An exciton in a polarizable monolayer

The Rytova–Keldysh attraction with screening length r₀ = 25 is v = ∫₀^∞ e^(−t) dt/√(r² + 625t²). In excitonic units the relative motion in the continuum plane has H = −½∇² + V, with V = −v. Enclose E, the third level with angular momentum m = 0.

Bounds are rounded outwards (lower ones down, upper ones up), and coefficients so as to lower each tangent and raise the parabola. Gaps and percentages come from the printed numbers.

Near 0, v ≈ 0.04 ln(28.07/r) + 0.0016r, and far out v ≈ 1/r − 625/r³. Since V ≥ −1/r, the Coulomb level with two nodes, n = 5/2, gives E ≥ −1²/(2·2.5²) = −2/25. V is convex in 1/r, so it lies above its tangent at r = 16, −0.015 − 0.4122/r. Hence E ≥ −0.015 − 0.4122²/(2·2.5²) ≥ −0.0286. V is concave in r², so it lies below the parabola −0.03072 + 0.000006024r² that touches at r = 38. Its frequency is ω = √0.000012048, so E ≤ −0.03072 + 5ω ≤ −0.01336.

Some values, each from the unrounded v:
r | r·v | V | tangent | parabola
0.9 | 0.125 | −0.139 | −0.473 | −0.0307
3 | 0.281 | −0.0938 | −0.152 | −0.0307
8 | 0.485 | −0.0606 | −0.0665 | −0.0303
20 | 0.705 | −0.0352 | −0.0356 | −0.0283
30 | 0.793 | −0.0264 | −0.0287 | −0.0253
50 | 0.881 | −0.0176 | −0.0232 | −0.0157
80 | 0.937 | −0.0117 | −0.0202 | 0.00783
200 | 0.986 | −0.00493 | −0.0171 | 0.210

Temple's E ≥ ⟨H⟩ − variance/(ρ − ⟨H⟩) needs a floor ρ under all but three levels of m = 0. The tangent at r = 23, with n = 7/2, gives −0.00965 − 0.5145²/(2·3.5²) ≥ −0.02046. Counting nodes in a staircase below V gives ρ = −0.01459.

Lehmann's and Ritz's bounds from (1 + αr)exp(−αr), with a geometric sequence of α chosen afresh in each row. The moments (uncertified) are Ritz's, and the variance is that of the mixture with the highest Temple bound. Gaps are relative to the binding at the best upper bound.
functions | first α | ratio | ⟨r⟩ | ⟨v⟩ | variance | lower | upper | gap/binding | seconds, given the α
3 | 0.12 | 1.2 | 34.6 | 0.0278 | 4.0e-6 | −0.02103 | −0.02033 | 0.034 | 0.07
4 | 0.1 | 1.2 | 30.5 | 0.0312 | 6.5e-6 | −0.02082 | −0.02059 | 0.011 | 0.04
5 | 0.1 | 1.3 | 30.0 | 0.0312 | 6.4e-6 | −0.02081 | −0.02066 | 0.0073 | 0.05
7 | 0.1 | 1.3 | 30.1 | 0.0310 | 1.4e-6 | −0.020733 | −0.020680 | 0.0026 | 0.06
10 | 0.1 | 1.3 | 30.0 | 0.0310 | 2.7e-7 | −0.020696 | −0.020681 | 7.3e-4 | 0.2
14 | 0.08 | 1.3 | 30.0 | 0.0310 | 1.7e-8 | −0.0206847 | −0.0206824 | 1.1e-4 | 0.1
19 | 0.08 | 1.3 | 30.0 | 0.0310 | 1.4e-9 | −0.02068264 | −0.02068242 | 1.1e-5 | 0.1

So −0.02068264 ≤ E ≤ −0.02068242. Half of the variance comes from r < 15 with three functions, and from r < 0.045 with 19. Relative to the binding energy, the earlier lower bounds fall short of the best upper one by 287% (Coulomb) and 38% (tangent). With reduced mass 0.2 and mean permittivity 1, the units are 0.265 nm and 5440 meV, and the binding is about 113 meV.

Varying r₀:
r₀ | tangent | parabola | lower | upper
8.75 | −0.04721 | −0.01752 | −0.032912 | −0.032907
17.5 | −0.03447 | −0.01497 | −0.024561 | −0.024557
25 | −0.0286 | −0.01336 | −0.020683 | −0.020682
35 | −0.02366 | −0.01178 | −0.017375 | −0.017373
70 | −0.01547 | −0.0086 | −0.011719 | −0.011717